Limits on short-range order in an alloy on the stacked honeycomb lattice

The infinite stacked honeycomb lattice consists of the integer points (x, y, z) with x − y not divisible by 3, with metric R² = x² + xy + y² + 2z². A fraction θ of the sites hold solute atoms (n = 1), and the rest host atoms (n = 0). Each symmetry class of pairs has a mean P = ⟨nᵢnⱼ⟩ and a Warren–Cowley parameter α = (P − θ²)/(θ − θ²).

class | R² | example | pairs per site
1 | 1 | (1,0,0) to (0,1,0) | 3/2
2 | 2 | (1,0,0) to (1,0,1) | 1
3 | 3 | (0,1,0) to (1,0,1), Δz = ±1 | 3
3′ | 3 | (2,0,0) to (0,1,0), Δz = 0 | 3

Bound α₃′ from both sides, over all arrangements with (θ, α₁, α₂, α₃) = (1/4, 0, 0, 0.8), (1/5, 0.1, 0.15, −0.15) or (1/4, 0.4, −0.05, −0.2).

An inequality that holds in every state of a small cluster can be averaged over all the cluster's symmetry images. That makes it a linear constraint on the moments (θ, P₁, P₂, P₃, P₃′) in any configuration, periodic or not. Below, a, b, c, … are the values on a cluster's sites, in order, and brackets give the classes of their pairs. Coexisting domains of periodic structures attain any weighted mean of their moments.

For (1/4, 0, 0, 0.8), P = (1 + 3α)/16.
Trivially P₁ ≥ 0, so α₁ ≥ −1/3. Let I be solute atoms only where 2x − 2y + 3z ≡ 1 mod 6 (4-site cell, space group P-6m2), with moments (1/4, 0, 0, 0, 1/4). Pure I attains it.
On the pair a (1,0,0), b (0,1,0) [in class 1], L₁ = ⟨a(1−b)⟩ = θ − P₁ ≥ 0.
P₁ = θ − L₁ ≤ 1/4, so α₁ ≤ 1. Let II be the pure host, with moments (0, 0, 0, 0, 0). Let III be the pure solute, with moments (1, 1, 1, 1, 1). The mixture (3/4) II + (1/4) III attains it.

Now fix α₁ = 0, so that P₁ = 1/16.
Trivially P₂ ≥ 0, so α₂ ≥ −1/3. Let IV be solute atoms only where x + y + 3z ≡ 0, 1 mod 6 (12-site cell, space group Imma), with moments (1/3, 2/9, 0, 0, 1/9). Let V be solute atoms only where 2x − 2y + 3z ≡ 1, 2 mod 6 (4-site cell, space group P6₃/mmc), with moments (1/2, 0, 0, 1/2, 1/2). The mixture (13/32) II + (9/32) IV + (5/16) V attains it.
On (1,0,0), (1,0,1) [in class 2], L₂ = ⟨b(1−a)⟩ = θ − P₂ ≥ 0.
P₂ = θ − L₂ ≤ 1/4, so α₂ ≤ 1. Let VI be solute atoms only where x − y ≡ 2 mod 3 (2-site cell, space group P-6m2), with moments (1/2, 0, 1/2, 0, 1/2). The mixture (9/16) II + (3/8) VI + (1/16) III attains it.

Now fix α₂ = 0, so that P₁ = 1/16 and P₂ = 1/16.
Trivially P₃ ≥ 0, so α₃ ≥ −1/3. The mixture (7/32) II + (3/8) I + (9/32) IV + (1/8) VI attains it.
On (0,1,0), (1,0,1) [in class 3], L₃ = ⟨b(1−a)⟩ = θ − P₃ ≥ 0.
P₃ = θ − L₃ ≤ 1/4, so α₃ ≤ 1. The mixture (9/16) II + (3/8) V + (1/16) III attains it.

Now fix α₃ = 0.8, so that P₁ = 1/16, P₂ = 1/16 and P₃ = 17/80.
On the equilateral triangle a (2,0,0), b (0,1,0), c (1,0,1) [ac, bc in class 3; ab in 3′], the integer N = a+b−c has ⟨N⟩ = θ and ⟨N²⟩ = 3θ − 4P₃ + 2P₃′, so N(N−1) ≥ 0 gives L₄ = θ − 2P₃ + P₃′ ≥ 0.
P₃′ = 2P₃ + L₄ − θ ≥ 7/40, so α₃′ ≥ 3/5. Let VII be solute atoms only where x + y + z ≡ 0 mod 2 (4-site cell, space group Immm), with moments (1/2, 1/6, 0, 1/3, 1/6). Let VIII be solute atoms only where x − y ≡ 1, 2 mod 6 (4-site cell, space group Pmma), with moments (1/2, 1/3, 1/2, 1/3, 1/6). The mixture (81/160) II + (21/80) V + (9/80) VII + (9/80) VIII + (1/160) III attains it.
On (2,0,0), (0,1,0) [in class 3′], L₅ = ⟨b(1−a)⟩ = θ − P₃′ ≥ 0.
P₃′ = θ − L₅ ≤ 1/4, so α₃′ ≤ 1. Let IX be solute atoms only where z ≡ 0 mod 2 (4-site cell, space group P6/mmm), with moments (1/2, 1/2, 0, 0, 1/2). The mixture (87/160) II + (27/80) V + (3/80) VI + (3/80) IX + (7/160) III attains it. These bounds on α₃′ span 30% of a lone pair's range, −1/3 to 1. They rule out α₃′ = 0.

For (1/5, 0.1, 0.15, −0.15), P = (1 + 4α)/25, so P₁ = 7/125, P₂ = 8/125 and P₃ = 2/125.
Trivially P₃′ ≥ 0, so α₃′ ≥ −1/4. Let X be solute atoms only at (0,1,0), (1,0,1), with periods (1,1,1), (1,1,−1), (−3,3,1) (8-site cell, space group Fmmm), with moments (1/4, 0, 0, 1/12, 0). Let XI be solute atoms only at (0,1,0), (2,1,0), with periods (0,0,1), (2,2,0), (−2,4,0) (8-site cell, space group P6/mmm), with moments (1/4, 0, 1/4, 0, 0). Let XII be solute atoms only at (1,0,0), (0,1,0), with periods (1,1,1), (1,1,−1), (−3,3,1) (8-site cell, space group Fmmm), with moments (1/4, 1/12, 0, 0, 0). Let XIII be solute atoms only where x ≡ 0 mod 3 (6-site cell, space group Cmmm), with moments (1/3, 1/9, 1/3, 1/9, 0). The mixture (6/25) II + (4/125) X + (12/125) XI + (64/125) XII + (3/25) XIII attains it.
P₃′ = θ − L₅ ≤ 1/5, so α₃′ ≤ 1. The mixture (59/125) II + (32/125) I + (4/125) V + (16/125) VI + (14/125) IX attains it. These bounds on α₃′ span 100% of a lone pair's range, −1/4 to 1.

For (1/4, 0.4, −0.05, −0.2), P = (1 + 3α)/16, so P₁ = 11/80, P₂ = 17/320 and P₃ = 1/40.
On the centred triangle a (1,−1,0), b (1,0,0), c (2,0,0), d (0,1,0) [ab, bc, bd in 1; ac, ad, cd in 3′], N = a−b+c+d has ⟨N⟩ = 2θ and ⟨N²⟩ = 4θ − 6P₁ + 6P₃′, so N(N−1) ≥ 0 gives L₆ = θ − 3P₁ + 3P₃′ ≥ 0.
P₃′ = (3P₁ + L₆ − θ)/3 ≥ 13/240, so α₃′ ≥ −2/45. The mixture (69/320) II + (9/40) XII + (3/32) XIII + (27/64) IV + (7/160) VIII attains it.
P₃′ = θ − L₅ ≤ 1/4, so α₃′ ≤ 1. The mixture (69/160) II + (11/80) I + (1/20) V + (17/160) VI + (11/40) IX attains it. These bounds on α₃′ span 78% of a lone pair's range, −1/3 to 1.

The searches whose results were kept took 0.01 s, with candidate clusters and inequalities already listed.